Anisotropic intensity-dependent Rabi model: third level of a sector

A doublet (σz = ±1, σ₊ = σ₋† = |↑⟩⟨↓|) couples to an untruncated oscillator a. In units of a's quantum,
H = a†a + 0.25σz + 0.1(a√(a†a)σ₊ + √(a†a)a†σ₋) + 0.3(√(a†a)a†σ₊ + a√(a†a)σ₋).
Enclose the third-lowest eigenvalue E among the states that H connects to |0,↑⟩ (no quanta).

Bounds are rounded outwards (lower ones down, upper ones up). Gaps come from the printed numbers.

a√(a†a)σ₋ annihilates |0,↑⟩, and √(a†a)a†σ₋ and √(a†a)a†σ₊ alternately generate |0,↑⟩, |1,↓⟩, |2,↑⟩, |3,↓⟩, |4,↑⟩, …. In this chain d(n) = ⟨n|H|n⟩ and β(n) = ⟨n−1|H|n⟩², counting sites from 0.
|2j,↑⟩: d(2j) = 2j + 0.25, β(2j) = 0.09(2j)².
|2j+1,↓⟩: d(2j+1) = (2j+1) − 0.25 = 2j + 0.75, β(2j+1) = 0.01(2j+1)².
Thus d = 0.25, 0.75, 2.25, 2.75, 4.25, 4.75, 6.25, 6.75, … and β = 0, 0.01, 0.36, 0.09, 1.44, 0.25, 3.24, 0.49, ….

For any weight q > 0, a link can lower the energy by at most qψ(n)² + (β/q)ψ(n−1)², by a completed square. So H ≥ diag R, with R(n) = d(n) − q(n) − β(n+1)/q(n+1) and q(0) = 0. For the tail, q(2j) = 0.5(2j) and q(2j+1) = 0.32(2j+1) give
R(2j) = 2j + 0.25 − 0.5(2j) − 0.03125(2j+1) = 0.9375j + 0.21875,
R(2j+1) = 2j + 0.75 − 0.32(2j+1) − 0.18(2j+2) = j + 0.07.
Beyond site 7, R(n) ≥ R(8) = 3.96875 ≥ x = 1.942, so there the pivots of H − x, eliminated inwards by p(n) = d(n) − x − β(n+1)/p(n+1), are at least q(n). From q(8) = 4, rounding down:
p(7): 4.808 − 5.76/4 → 3.368
p(6): 4.308 − 0.49/3.368 → 4.162
p(5): 2.808 − 3.24/4.162 → 2.029
p(4): 2.308 − 0.25/2.029 → 2.184
p(3): 0.808 − 1.44/2.184 → 0.148
p(2): 0.308 − 0.09/0.148 → −0.301
p(1): −1.192 + 0.36/0.301 → 0.004
p(0): −1.692 − 0.01/0.004 → −4.192
With two negative pivots, Sylvester's law of inertia allows at most two levels below x, so E ≥ 1.942.

Cutting the chain after site 7 can only raise each level (Ritz). At x = 1.944, rounding up:
p(7): 4.806 → 4.806
p(6): 4.306 − 0.49/4.806 → 4.205
p(5): 2.806 − 3.24/4.205 → 2.036
p(4): 2.306 − 0.25/2.036 → 2.184
p(3): 0.806 − 1.44/2.184 → 0.147
p(2): 0.306 − 0.09/0.147 → −0.306
p(1): −1.194 + 0.36/0.306 → −0.017
p(0): −1.694 + 0.01/0.017 → −1.105
Three are negative, so E < 1.944.

Likewise, with more digits and enough sites to converge, for levels 1 to 4:
level | uncoupled | lower | upper
1 | 0.25 | 0.2212 | 0.2213
2 | 0.75 | 0.5621 | 0.5622
3 | 2.25 | 1.9431 | 1.9432
4 | 2.75 | 2.5641 | 2.5642
Levels 1 and 2 stay at least 0.340 apart.

Levels 2 to 4 have the mean spacing D ≈ 1.00. Each row is a separate certificate, whose pivots keep more digits than the worked ones.
last site kept | lower (pivots) | upper (chain cut there) | gap/D | time
2 | 1.07 (tail) | 2.47 | 1.4 | 3 ms
3 | 1.89 | 2.29 | 0.40 | 3 ms
5 | 1.939 | 1.950 | 0.011 | 4 ms
6 | 1.94290 | 1.94336 | 4.6e-4 | 4 ms
8 | 1.9431039 | 1.9431069 | 3.0e-6 | 3 ms
10 | 1.943105405 | 1.943105418 | 1.3e-8 | 3 ms
(tail): set by the least R further out.

The uncertified eigenvector's largest weights are 61% on |3,↓⟩, 19% on |4,↑⟩ and 15% on |2,↑⟩, with ⟨a†a⟩ ≈ 2.99 and ⟨σz⟩ ≈ −0.327.